Ising model on the spinel cation lattice: how to share the energy among clusters

The infinite spinel cation lattice has sites (1,1,−3), (3,−1,−1) of type A and (0,0,0), (2,2,0), (2,0,2), (0,2,2) of type B, repeated with periods (4,4,0), (4,0,4) and (0,4,4), with metric R² = x² + y² + z². Each site has a spin σ = ±1, and H = Σ J σᵢσⱼ − Σ h σᵢ, counting each pair once, with couplings labelled by symmetry class.

class | R² | example | pairs per site
1 | 8 | (0,0,0) to (2,2,0), B–B | 2
2 | 11 | (−3,1,1) to (0,0,0), A–B | 4

Bound the ground-state energy per site, E₀, for (J₁, J₂, h) = (4, −1, 3), (3, 2, 10) and (2, 1, 5).

With spatial averages M = ⟨σ⟩ and C = ⟨σᵢσⱼ⟩, the energy per site is E = 2J₁C₁ + 4J₂C₂ − (1/3)hM_A − (2/3)hM_B. If a cluster's energy ε averages to E over its symmetry images, then E₀ ≥ min ε. Equal shares divide each coefficient by the number of such terms in the cluster. Optimized shares, from a linear program, move weight between terms that are congruent under the lattice's symmetries. Consistent marginals also allow differences of congruent products that are not in H, which average to zero too. Every bound is checked exactly on all states. The clusters need not be nested, and a site's letter also stands for its value.

sites | cluster | terms in M_A, M_B, C₁, C₂ | states up to symmetry
8 | a (3,−1,−1), b (−1,3,−1), c (0,0,0), d (2,2,0), e (2,0,2), f (0,2,2), g (−1,−1,3), k (3,3,3) | 4, 4, 6, 12 | 35
10 | a (1,1,−3), b (0,0,0), c (2,2,0), d (1,−3,1), e (−3,1,1), f (5,1,1), g (1,5,1), k (2,0,2), l (0,2,2), m (1,1,5) | 6, 4, 6, 12 | 90
13 | a (1,1,−3), b (0,−2,−2), c (−2,0,−2), d (3,−1,−1), e (−1,3,−1), f (−2,−2,0), g (0,0,0), k (2,2,0), l (1,−3,1), m (−3,1,1), o (2,0,2), p (0,2,2), r (−1,−1,3) | 6, 7, 12, 24 | 860

The 8-site cluster can be checked by hand. The table below lists its states up to symmetry, with their sums of the terms in M_A, M_B, C₁, C₂, and their energies.
For (4, −1, 3), equal shares for (M_A, M_B, C₁, C₂) are (−1/4, −1/2, 4/3, −1/3), which gives ε₁ ≥ −4.
For (3, 2, 10), equal shares are (−5/6, −5/3, 1, 2/3), which gives ε₂ ≥ −16/3.
For (2, 1, 5), equal shares are (−5/12, −5/6, 2/3, 1/3), which gives ε₃ ≥ −3.

abcdefgk | sums of its terms | 12ε₁ | 6ε₂ | 12ε₃
++++++++ | 4, 4, 6, 12 | 12 | 24 | 36
+++++++− | 2, 4, 6, 6 | 42 | 10 | 22
++++++−− | 0, 4, 6, 0 | 72 | −4 | 8
+++++−++ | 4, 2, 0, 6 | −48 | −16 | −16
+++++−+− | 2, 2, 0, 4 | −34 | −14 | −14
+++++−−− | 0, 2, 0, 2 | −20 | −12 | −12
++++−−++ | 4, 0, −2, 0 | −44 | −32 | −36
++++−−+− | 2, 0, −2, 2 | −46 | −14 | −18
++++−−−− | 0, 0, −2, 4 | −48 | 4 | 0
+++−++−+ | 2, 2, 0, 0 | −18 | −30 | −30
+++−++−− | 0, 2, 0, −2 | −4 | −28 | −28
+++−+−−+ | 2, 0, −2, −2 | −30 | −30 | −34
+++−+−−− | 0, 0, −2, 0 | −32 | −12 | −16
+++−−−++ | 4, −2, 0, −6 | 24 | −24 | −24
+++−−−+− | 2, −2, 0, 0 | 6 | 10 | 10
+++−−−−+ | 2, −2, 0, −4 | 22 | −6 | −6
+++−−−−− | 0, −2, 0, 2 | 4 | 28 | 28
++−−++−− | 0, 0, −2, −4 | −16 | −28 | −32
++−−+−−− | 0, −2, 0, −2 | 20 | 12 | 12
++−−−−++ | 4, −4, 6, −12 | 156 | 8 | 20
++−−−−+− | 2, −4, 6, −6 | 138 | 42 | 54
++−−−−−− | 0, −4, 6, 0 | 120 | 76 | 88
+−++++−− | −2, 4, 6, −6 | 102 | −18 | −6
+−+++−−− | −2, 2, 0, 0 | −6 | −10 | −10
+−++−+−− | −2, 2, 0, −4 | 10 | −26 | −26
+−++−−−− | −2, 0, −2, 2 | −34 | 6 | 2
+−+−−+−− | −2, 0, −2, −2 | −18 | −10 | −14
+−+−−−−− | −2, −2, 0, 4 | 2 | 46 | 46
+−−−−+−− | −2, −2, 0, 0 | 18 | 30 | 30
+−−−−−−− | −2, −4, 6, 6 | 102 | 110 | 122
−−++++−− | −4, 4, 6, −12 | 132 | −32 | −20
−−+++−−− | −4, 2, 0, −6 | 24 | −24 | −24
−−++−−−− | −4, 0, −2, 0 | −20 | 8 | 4
−−+−−−−− | −4, −2, 0, 6 | 0 | 64 | 64
−−−−−−−− | −4, −4, 6, 12 | 84 | 144 | 156

For (4, −1, 3), take σ = −1 only where x + y − z ≡ 4 mod 8 (6-site cell). Its moments (M_A, M_B, C₁, C₂) are (1, 1/2, 0, 1/2), so E₀ ≤ −4. The table gives a lowest state of each cluster under equal shares, and its lower bounds. Gaps, in brackets, are relative to the ordering energy (a uniformly random configuration’s energy minus this one’s), 4. Consistent marginals gain nothing over optimized shares on these clusters. An entry “same” repeats the bound to its left.

sites | lowest state | equal | optimized
8 | +++++−++ | −4 | same
10 | +++++++−−− | −14/3 (17%) | same
13 | +++++−−++−+−− | −97/21 (15%) | −4

So E₀ = −4. On 13 sites equal shares pick +++++−−++−+−−, which, averaged over the cluster's symmetries, gives ⟨ak⟩ = 1 but ⟨ab⟩ = 1/3, although these are congruent.

For (3, 2, 10), take σ = −1 on type A and σ = +1 on type B. Its moments are (−1, 1, 1, −1), so E₀ ≤ −16/3. Gaps, in brackets, are relative to the ordering energy, 16/3. Consistent marginals gain nothing over optimized shares on these clusters.

sites | lowest state | equal | optimized
8 | ++++−−++ | −16/3 | same
10 | ++−−−++++− | −22/3 (38%) | same
13 | ++−+++−−−+++− | −424/63 (26%) | −16/3

So E₀ = −16/3. On 13 sites equal shares pick ++−+++−−−+++−, which gives ⟨g⟩ = −1 but ⟨b⟩ = 1/3.

For (2, 1, 5), take σ = −1 only where z ≡ 2 mod 4 (6-site cell). Its moments are (1, 0, −1/3, 0), so E₀ ≤ −3. Gaps, in brackets, are relative to the ordering energy, 3. Consistent marginals gain nothing over optimized shares on these clusters.

sites | lowest state | equal | optimized
8 | ++++−−++ | −3 | same
10 | ++−+−++−++ | −34/9 (26%) | same
13 | ++−+++−−−+++− | −233/63 (23%) | −3

So E₀ = −3.

The linear programs for the two largest clusters took 0.04 s on 10 sites and 0.3 s on 13 sites.